A lower bound worked in full for the mercaptomethyl anion (H₂CSH⁻), (4e, 4o)

The model geometry is Cs, with these bond lengths in Å: C–S 1.76; C–H1, C–H2 1.10; S–H3 1.39. Angles: H1–C–S 110°, H3–S–C 105°. Dihedral: H1–C–S–H3 119°. H is the Coulomb Hamiltonian of 4 electrons in the 4 natural orbitals of a ¹A′ CASSCF/cc-pVDZ solution, with 11 inner orbitals (9 a′, 2 a″) kept full.

Orbitals (Cs labels; main atomic weights):
1 (a′): σ(C–H); H1/H2 1s 45%, C 2p 35%
2 (a″): σ(C–H); C 2p 50%, H1/H2 1s 50%
3 (a′): σ*(C–H); H1/H2 1s 49%, C 2s 29%
4 (a″): σ*(C–H); H1/H2 1s 48%, C 2p 44%

With E_pq = Σ_σ a†_pσ a_qσ, and leaving out the constant energy of the nuclei and inner orbitals, H = Σ h_pq E_pq + ½ Σ (pq|rs)(E_pq E_rs − δ_qr E_ps). The integrals below, rounded to whole millihartrees (mEh), define this finite model, whose lower bounds say nothing about the continuum. Those not related to them by permutation symmetry are zero.
h₁₁ = −1885, h₂₂ = −1659, h₃₃ = −1031, h₄₄ = −936, h₁₃ = −234, h₂₄ = −171
(11|11) = 572, (22|22) = 508, (33|33) = 578, (44|44) = 569, (11|22) = 508, (11|33) = 555, (11|44) = 511, (22|33) = 502, (22|44) = 513, (33|44) = 533
(12|12) = 132, (13|13) = 120, (14|14) = 45, (23|23) = 64, (24|24) = 114, (34|34) = 120
(11|13) = 93, (11|24) = 51, (12|14) = −20, (12|23) = −48, (12|34) = 116, (13|22) = 47, (13|24) = 93, (13|33) = 95, (13|44) = 76, (14|23) = 51, (14|34) = −24, (22|24) = 52, (23|34) = −50, (24|33) = 50, (24|44) = 91

Enclose its lowest singlet energy E by a trial state and a certificate short enough to check.

Energy bounds are rounded outwards (lower ones down, upper ones up), and floors on eigenvalues and the certificate's constant are rounded down. Gaps come from the printed energies.

The determinant Φ with occupations |2200⟩ has E₀ = 2h₁₁ + 2h₂₂ + (11|11) + (22|22) + 4(11|22) − 2(12|12) = −4240. These orthogonal functions have its spin:
E₃₁E₄₂Φ, with squared norm 4 and coupling to Φ 4(13|24) − 2(14|23) = 270
E₃₁²Φ/2, with coupling to Φ (13|13) = 120, lies −2h₁₁ + 2h₃₃ − (11|11) + (33|33) − 4(11|22) + 4(22|33) + 2(12|12) − 2(23|23) = 1826 above it
E₄₂²Φ/2, with coupling to Φ (24|24) = 114
E₃₂²Φ/2, with coupling to Φ (23|23) = 64
E₄₁²Φ/2, with coupling to Φ (14|14) = 45
On Φ and these, H − E₀ has the lower triangle [0; 270, 7618; 120, 140, 1826; 114, 140, 0, 1693; 64, −334, 132, 120, 1538; 45, −334, 120, 132, 0, 1951]. The coefficients 1, −0.04, −0.06, −0.06, −0.04, −0.02 give E ≤ −4240 − 26.9464/1.0156 ≤ −4266.53. Full CI, which is numerically exact, gives E ≤ −4273.788, so the correlation energy E₀ − E is 33.788 mEh.

On 4 electrons, H is a sum over pairs of K = (h + h′)/3 + v, where h and h′ act on the pair's two electrons and v is their repulsion. A singlet has on average 3 singlet and 3 triplet pairs. Each costs at least K's lowest eigenvalue for its spin (the D condition). The normalized pair 11 has 2×(−1885)/3 + 572 = −684.7, and 12 has (−1885 − 1659)/3 + 508 ± 132. Here are K's blocks, as rounded lower triangles, each with a floor on its eigenvalues that was proved by exact elimination.
Singlet 11, 13, 22, 24, 33, 44: [−684.7; 21.2, −297.0; 132.0, −67.9, −598.0; −28.3, 167.0, −7.1, −238.0; 120.0, 24.0, 64.0, −70.7, −109.3; 45.0, −33.9, 114.0, 48.1, 120.0, −55.0] ≥ −795.0
Singlet 12, 14, 23, 34: [−541.3; −26.0, −384.3; −79.0, 209.0, −330.7; 144.0, −26.0, −57.0, −2.7] ≥ −606.2
Triplet 12, 14, 23, 34: [−805.3; 14.0, −474.3; −17.0, 23.0, −458.7; 42.0, 22.0, −43.0, −242.7] ≥ −809.6
Triplet 13, 24: [−537.0; 65.0, −466.0] ≥ −575.6
So E ≥ −3×795.0 − 3×809.6 = −4813.8, a gap of 1598% of the correlation energy.

Holes give the Q condition. The full shell has the Fock elements F₁₁ = −1885 + 572 + 2×508 − 132 + 2×555 − 120 + 2×511 − 45 = 1538, F₂₂ = −1659 + 508 + 2×508 − 132 + 2×502 − 64 + 2×513 − 114 = 1585, F₃₃ = −1031 + 578 + 2×555 − 120 + 2×502 − 64 + 2×533 − 120 = 2423, F₄₄ = −936 + 569 + 2×511 − 45 + 2×513 − 114 + 2×533 − 120 = 2468, F₁₃ = 272 and F₂₄ = 244, and the energy tr(h + F) = 2503. Its 4 holes have −F for h and the same repulsion, and form 3 singlet and 3 triplet pairs.
Singlet 11, 13, 22, 24, 33, 44: [−453.3; 3.3, −645.3; 132.0, −67.9, −548.7; −28.3, 167.0, −41.5, −724.0; 120.0, 6.1, 64.0, −70.7, −1037.3; 45.0, −33.9, 114.0, 13.7, 120.0, −1076.3] ≥ −1196.6
Singlet 12, 14, 23, 34: [−401.0; −50.3, −779.3; −91.7, 209.0, −770.0; 144.0, −38.7, −81.3, −977.3] ≥ −1030.9
Triplet 12, 14, 23, 34: [−665.0; −10.3, −869.3; −4.3, 23.0, −898.0; 42.0, 9.3, −18.7, −1217.3] ≥ −1222.0
Triplet 13, 24: [−885.3; 65.0, −952.0] ≥ −991.8
So E ≥ 2503 − 3×1196.6 − 3×1222.0 = −4752.8, a gap of 1418%.

Subtracting squares first does better. Let γ_pq = ⟨E_pq⟩ and Γ_pq,rs = Σ_στ ⟨a†_pσ a†_qτ a_sτ a_rσ⟩ = Γ_qp,sr = Γ_rs,pq in a real state, so that ⟨H⟩ = Σ h_pq γ_pq + ½ Σ (pr|qs) Γ_pq,rs. ‖B‖² is ⟨B†B⟩ summed over any spin components, P†_pq = a†_p↑a†_q↓ + a†_q↑a†_p↓ (one term if p = q), and σ_pq = a†_p σ a_q with Pauli's matrices.
s₁ = ‖P†₁₂ − 0.29P†₂₃ + 0.1P†₃₄‖² = 2.1882 − γ₁₁ − 1.0841γ₂₂ − 0.0941γ₃₃ − 0.01γ₄₄ + 0.58γ₁₃ + 0.058γ₂₄ + Γ₁₂,₁₂ + Γ₁₂,₂₁ + 0.0841Γ₂₃,₂₃ + 0.0841Γ₂₃,₃₂ + 0.01Γ₃₄,₃₄ + 0.01Γ₃₄,₄₃ − 0.58Γ₁₂,₂₃ − 0.58Γ₁₂,₃₂ + 0.2Γ₁₂,₃₄ + 0.2Γ₁₂,₄₃ − 0.058Γ₂₃,₃₄ − 0.058Γ₂₃,₄₃
s₂ = ‖P†₂₂ + 0.93P†₁₁ + 0.11P†₃₃ + 0.1P†₄₄‖² = 1.887 − 0.8649γ₁₁ − γ₂₂ − 0.0121γ₃₃ − 0.01γ₄₄ + 0.43245Γ₁₁,₁₁ + 0.5Γ₂₂,₂₂ + 0.00605Γ₃₃,₃₃ + 0.005Γ₄₄,₄₄ + 0.93Γ₁₁,₂₂ + 0.1023Γ₁₁,₃₃ + 0.093Γ₁₁,₄₄ + 0.11Γ₂₂,₃₃ + 0.1Γ₂₂,₄₄ + 0.011Γ₃₃,₄₄
s₃ = ‖P†₁₃ − 0.93P†₂₂ + 0.28P†₂₄ − 0.07P†₄₄‖² = 3.0266 − γ₁₁ − 0.9433γ₂₂ − γ₃₃ − 0.0833γ₄₄ + 0.56γ₂₄ + Γ₁₃,₁₃ + Γ₁₃,₃₁ + 0.43245Γ₂₂,₂₂ + 0.0784Γ₂₄,₂₄ + 0.0784Γ₂₄,₄₂ + 0.00245Γ₄₄,₄₄ − 1.86Γ₁₃,₂₂ + 0.56Γ₁₃,₂₄ + 0.56Γ₁₃,₄₂ − 0.14Γ₁₃,₄₄ − 0.5208Γ₂₂,₂₄ + 0.0651Γ₂₂,₄₄ − 0.0392Γ₂₄,₄₄
s₄ = ‖E₂₄ + 0.97E₁₃ + 0.14E₃₁ + 0.14E₄₂‖² = 0.0196γ₁₁ + 0.0196γ₂₂ + 0.9409γ₃₃ + γ₄₄ + 0.9605Γ₁₃,₃₁ + 1.0196Γ₂₄,₄₂ + 0.2716Γ₁₁,₃₃ + 0.5516Γ₁₂,₃₄ + 1.9792Γ₁₄,₃₂ + 0.28Γ₂₂,₄₄
s₅ = ‖σ₁₂ + 0.87σ₂₁ + 0.61σ₁₄‖² = 2.2707γ₁₁ + 3γ₂₂ + 1.1163γ₄₄ + 3.66γ₂₄ − 3.5138Γ₁₂,₁₂ − 1.7569Γ₁₂,₂₁ − 0.7442Γ₁₄,₁₄ − 0.3721Γ₁₄,₄₁ − 5.22Γ₁₁,₂₂ − 3.1842Γ₁₁,₂₄ − 2.44Γ₁₂,₁₄ − 1.22Γ₁₂,₄₁
s₆ = ‖E₃₄ + 0.77E₁₂ − 0.54E₁₄‖² = 0.5929γ₂₂ + 1.2916γ₄₄ − 0.8316γ₂₄ + 0.5929Γ₁₂,₂₁ + 0.2916Γ₁₄,₄₁ + Γ₃₄,₄₃ − 0.8316Γ₁₂,₄₁ + 1.54Γ₁₄,₂₃ − 1.08Γ₁₄,₄₃
s₇ = ‖E₁₄ + 0.54E₁₂ + 0.13E₃₄‖² = 0.2916γ₂₂ + 1.0169γ₄₄ + 1.08γ₂₄ + 0.2916Γ₁₂,₂₁ + Γ₁₄,₄₁ + 0.0169Γ₃₄,₄₃ + 1.08Γ₁₂,₄₁ + 0.1404Γ₁₄,₂₃ + 0.26Γ₁₄,₄₃
s₈ = ‖E₂₃ + 0.79E₁₄ + 0.06E₃₂ + 0.04E₄₁‖² = 0.0016γ₁₁ + 0.0036γ₂₂ + γ₃₃ + 0.6241γ₄₄ + 0.6257Γ₁₄,₄₁ + 1.0036Γ₂₃,₃₂ + 0.0632Γ₁₁,₄₄ + 0.1748Γ₁₂,₄₃ + 1.5848Γ₁₃,₄₂ + 0.12Γ₂₂,₃₃
s₉ = ‖σ₁₃ + 0.7σ₂₄ − 0.1σ₃₁ − 0.08σ₄₂‖² = 0.03γ₁₁ + 0.0192γ₂₂ + 3γ₃₃ + 1.47γ₄₄ − 2.02Γ₁₃,₁₃ − 1.01Γ₁₃,₃₁ − 0.9928Γ₂₄,₂₄ − 0.4964Γ₂₄,₄₂ + 0.6Γ₁₁,₃₃ + 0.3Γ₁₂,₃₄ + 0.6Γ₁₂,₄₃ − 2.832Γ₁₄,₂₃ − 1.416Γ₁₄,₃₂ + 0.336Γ₂₂,₄₄
s₁₀ = ‖E₁₃ − 0.97E₂₄ + 0.01E₄₂‖² = 0.0001γ₂₂ + γ₃₃ + 0.9409γ₄₄ + Γ₁₃,₃₁ + 0.941Γ₂₄,₄₂ + 0.02Γ₁₂,₃₄ − 1.94Γ₁₄,₃₂ − 0.0194Γ₂₂,₄₄

In ⟨H⟩ − 152.6s₁ − 197s₂ − 50s₃ − 227s₄ − 10s₅ − 75.9s₆ − 31.3s₇ − 201s₈ − 26s₉ − 27s₁₀, these coefficients change:
constant: −2.1882×152.6 − 1.887×197 − 3.0266×50 ≥ −856.99
γ₁₁: −1885 + 152.6 + 0.8649×197 + 50 − 0.0196×227 − 2.2707×10 − 0.0016×201 − 0.03×26 ≈ −1540.27
γ₂₂: −1659 + 1.0841×152.6 + 197 + 0.9433×50 − 0.0196×227 − 3×10 − 0.5929×75.9 − 0.2916×31.3 − 0.0036×201 − 0.0192×26 − 0.0001×27 ≈ −1339.2
γ₃₃: −1031 + 0.0941×152.6 + 0.0121×197 + 50 − 0.9409×227 − 201 − 3×26 − 27 ≈ −1483.84
γ₄₄: −936 + 0.01×152.6 + 0.01×197 + 0.0833×50 − 227 − 1.1163×10 − 1.2916×75.9 − 1.0169×31.3 − 0.6241×201 − 1.47×26 − 0.9409×27 ≈ −1485.43
γ₁₃: −468 − 0.58×152.6 ≈ −556.51
γ₂₄: −342 − 0.058×152.6 − 0.56×50 − 3.66×10 + 0.8316×75.9 − 1.08×31.3 ≈ −386.14
Γ₁₁,₁₁: 286 − 0.43245×197 ≈ 200.81
Γ₁₂,₁₂: 508 − 152.6 + 3.5138×10 ≈ 390.54
Γ₁₂,₂₁: 132 − 152.6 + 1.7569×10 − 0.5929×75.9 − 0.2916×31.3 ≈ −57.16
Γ₁₃,₁₃: 555 − 50 + 2.02×26 = 557.52
Γ₁₃,₃₁: 120 − 50 − 0.9605×227 + 1.01×26 − 27 ≈ −148.77
Γ₁₄,₁₄: 511 + 0.7442×10 ≈ 518.44
Γ₁₄,₄₁: 45 + 0.3721×10 − 0.2916×75.9 − 31.3 − 0.6257×201 ≈ −130.48
Γ₂₂,₂₂: 254 − 0.5×197 − 0.43245×50 ≈ 133.88
Γ₂₃,₂₃: 502 − 0.0841×152.6 ≈ 489.17
Γ₂₃,₃₂: 64 − 0.0841×152.6 − 1.0036×201 ≈ −150.56
Γ₂₄,₂₄: 513 − 0.0784×50 + 0.9928×26 ≈ 534.89
Γ₂₄,₄₂: 114 − 0.0784×50 − 1.0196×227 + 0.4964×26 − 0.941×27 ≈ −133.87
Γ₃₃,₃₃: 289 − 0.00605×197 ≈ 287.81
Γ₃₄,₃₄: 533 − 0.01×152.6 ≈ 531.47
Γ₃₄,₄₃: 120 − 0.01×152.6 − 75.9 − 0.0169×31.3 ≈ 42.05
Γ₄₄,₄₄: 284.5 − 0.005×197 − 0.00245×50 ≈ 283.39
Γ₁₁,₂₂: 132 − 0.93×197 + 5.22×10 = 0.99
Γ₁₁,₂₄: −40 + 3.1842×10 ≈ −8.16
Γ₁₁,₃₃: 120 − 0.1023×197 − 0.2716×227 − 0.6×26 ≈ 22.59
Γ₁₁,₄₄: 45 − 0.093×197 − 0.0632×201 ≈ 13.98
Γ₁₂,₁₄: 102 + 2.44×10 = 126.4
Γ₁₂,₂₃: −96 + 0.58×152.6 ≈ −7.49
Γ₁₂,₃₂: 94 + 0.58×152.6 ≈ 182.51
Γ₁₂,₃₄: 186 − 0.2×152.6 − 0.5516×227 − 0.3×26 − 0.02×27 ≈ 21.93
Γ₁₂,₄₁: −40 + 1.22×10 + 0.8316×75.9 − 1.08×31.3 ≈ 1.51
Γ₁₂,₄₃: 102 − 0.2×152.6 − 0.1748×201 − 0.6×26 ≈ 20.75
Γ₁₃,₂₂: −96 + 1.86×50 = −3
Γ₁₃,₂₄: 232 − 0.56×50 = 204
Γ₁₃,₄₂: 102 − 0.56×50 − 1.5848×201 ≈ −244.54
Γ₁₃,₄₄: −48 + 0.14×50 = −41
Γ₁₄,₂₃: 232 − 1.54×75.9 − 0.1404×31.3 + 2.832×26 ≈ 184.35
Γ₁₄,₃₂: 186 − 1.9792×227 + 1.416×26 + 1.94×27 ≈ −174.08
Γ₁₄,₄₃: −48 + 1.08×75.9 − 0.26×31.3 ≈ 25.83
Γ₂₂,₂₄: 104 + 0.5208×50 = 130.04
Γ₂₂,₃₃: 64 − 0.11×197 − 0.12×201 = 18.21
Γ₂₂,₄₄: 114 − 0.1×197 − 0.0651×50 − 0.28×227 − 0.336×26 + 0.0194×27 ≈ 19.27
Γ₂₃,₃₄: −100 + 0.058×152.6 ≈ −91.15
Γ₂₃,₄₃: 100 + 0.058×152.6 ≈ 108.85
Γ₂₄,₄₄: 182 + 0.0392×50 = 183.96
Γ₃₃,₄₄: 120 − 0.011×197 ≈ 117.83
Sharing each, unrounded, among its equal moments gives new integrals, and a new K.
Singlet 11, 13, 22, 24, 33, 44: [−625.23; 0.35, −599.29; 0.99, −2.12, −625.05; −5.77, −20.27, 0.94, −540.52; 22.59, 3.18, 18.21, −70.71, −413.61; 13.98, −28.99, 19.27, 39.07, 117.83, −423.50] ≥ −628.61
Singlet 12, 14, 23, 34: [−626.45; −0.40, −620.60; −5.24, 5.13, −602.41; 21.34, −3.83, −55.51, −416.24] ≥ −628.61
Triplet 12, 14, 23, 34: [−512.13; −1.91, −359.65; −2.25, 179.22, −301.29; 0.59, −29.67, −35.64, −500.33] ≥ −512.17
Triplet 13, 24: [−301.74; 224.27, −272.78] ≥ −512.01
So E ≥ −856.99 − 3×628.61 − 3×512.17 = −4279.33, a gap of 16%, and with the short trial state −4279.33 ≤ E ≤ −4266.53.

What each square buys, with the weights optimized afresh each time:
square | E ≥ with those up to it | E ≥ with all but it
s₁ | −4584 | −4437.7
s₂ | −4413.8 | −4538
s₃ | −4336.1 | −4301.5
s₄ | −4319.1 | −4321.9
s₅ | −4305.7 | −4293.9
s₆ | −4295.5 | −4303.6
s₇ | −4286.7 | −4291.5
s₈ | −4281.5 | −4284.4
s₉ | −4278.4 | −4281.5
s₁₀ | −4277.2 | −4278.4

A semidefinite program over all squares of aa, a†a† and a†a (DQG) certifies −4274.503 (a gap of 2.1%, in 0.02 s). Adding T1 and T2′, the sums of two squares of cubic operators whose three-electron terms cancel, gives −4273.790 (within 0.002 mEh).